Three proposed lower bounds for one electron and charges 2 and 3/2 at R = 0.55

In atomic units and in the continuum, h = −∇²/2 − 2/r₁ − 3/(2r₂), with the centres fixed 0.55 apart. E is its lowest level.
Test these claims.
(a) The first atom has at least −2, and by Newton's theorem its cloud feels at most (3/2)/0.55 from the other centre, so E ≥ −2 − (3/2)/0.55.
(b) exp(−2r₁ − 3r₂/2) has the local energy −25/8 − 3·cos θ, with θ the angle at the electron. Where r₁ = r₂ = 0.55, θ = 60°, and the electron is mostly closer, so E ≥ −25/8 − 3/2.
(c) The 1s orbital of the first centre is that atom's exact ground state, so perturbing it to first order gives E ≥ −2 − (3/2)·(1 − 2.1·e^(−2.2))/0.55.

Final and intermediate bounds are rounded outwards (lower ones down, upper ones up) unless marked otherwise, with their coefficients and those of P rounded in the safe direction. The gap comes from the printed bounds.

1. A bound that holds. Put ξ = (r₁ + r₂)/0.55, η = (r₂ − r₁)/0.55, x = (1 − η)/2 and ψ = (ξ + c)^σ·e^(βη − pξ)P(x), with σ = 1.925/(2p) − 1. Then hψ/ψ + 2p²/0.55² = (GP/P − f)/(2r₁r₂), where y = 1/(ξ + c),
f = σ[2pc + σ + 1 − 2(p(c² − 1) + cσ)y + (σ − 1)(c² − 1)y²] and GP = x(1 − x)(4(p² − β²)P + 4βP′ − P″) + (1 − 2x)((2β − 0.275)P − P′).
By Barta's inequality, P > 0 and GP ≥ P·max f prove that h is at least −2p²/R², with R the distance between the centres. P comes from the power series, and a polynomial is nonnegative on [0, 1] if its coefficients' running sums are.
At p = 0.831, σ = 1.925/1.662 − 1 ≈ 0.15824, and c = 0.93 gives f ≤ 0.4279 − 0.0110y + 0.0180y² ≤ 0.4279 for 0 < y ≤ 1/1.93.
With β = 0.2, P = 1 − 0.303x + 0.398x² − 0.019x³ + 0.051x⁴ has GP − 0.4279P = 0.0001 + 0.0036227x + 0.002671868x² + 0.004028144x³ + 0.132966352x⁴ + 0.00620708x⁵ − 0.132714444x⁶, with running sums 0.0001, 0.0037227, 0.006394568, 0.010422712, 0.143389064, 0.149596144, 0.0168817.
So E ≥ −2·0.831²/0.55² ≥ −4.566.

2. A trial state. Take e^(−0.78ξ)Y with Y = 1 + 0.16η + 0.1η². The volume element is (ξ² − η²)dξ dη. So for charges Z₁ and Z₂ and a decay rate w in ξ, ⟨h⟩ = 2⟨w²(ξ² − 1) + (1 − η²)Y′²/Y² − R(Z₁ + Z₂)ξ − R(Z₁ − Z₂)η⟩/(R²⟨ξ² − η²⟩), with separate averages over ξ and η. The weight e^(−1.56ξ) on ξ > 1 gives ⟨ξ⟩ = 64/39 and ⟨ξ²⟩ = 4721/1521. Also
Y² = 1 + 0.32η + 0.2256η² + 0.032η³ + 0.01η⁴ and (1 − η²)Y′² = 0.0256 + 0.064η + 0.0144η² − 0.064η³ − 0.04η⁴.
The weight Y² has mean 1.0772 on |η| < 1, and gives ⟨η⟩ = 848/8079, ⟨η²⟩ ≈ 0.35266 and ⟨(1 − η²)Y′²/Y²⟩ = 56/2693. So
⟨h⟩ ≈ 2(0.78²·2.1039 + 0.020795 − 1.925·1.6410 − 0.275·0.10496)/(0.55²(3.1039 − 0.35266)), and ⟨h⟩ ≤ −4.534.

3. The claims.
(a) comes to −4.727 (rounded up). That's true, as E ≥ −4.566, but the argument fails. Newton's theorem needs a spherical cloud, and the electron can move towards the other centre.
(b) comes to −4.625. That's true, as E ≥ −4.566, but the argument fails. Barta's bound needs the least local energy anywhere, however unlikely the place. On the axis beyond either centre θ = 0, which gives −49/8.
(c) comes to −4.093 (rounded down), and is false: the trial state lies at least 0.441 below it. E is concave in the second charge, so its tangent is an upper bound.

Result: −4.566 ≤ E ≤ −4.534. The gap is 0.71% of the trial state's total binding, 4.534.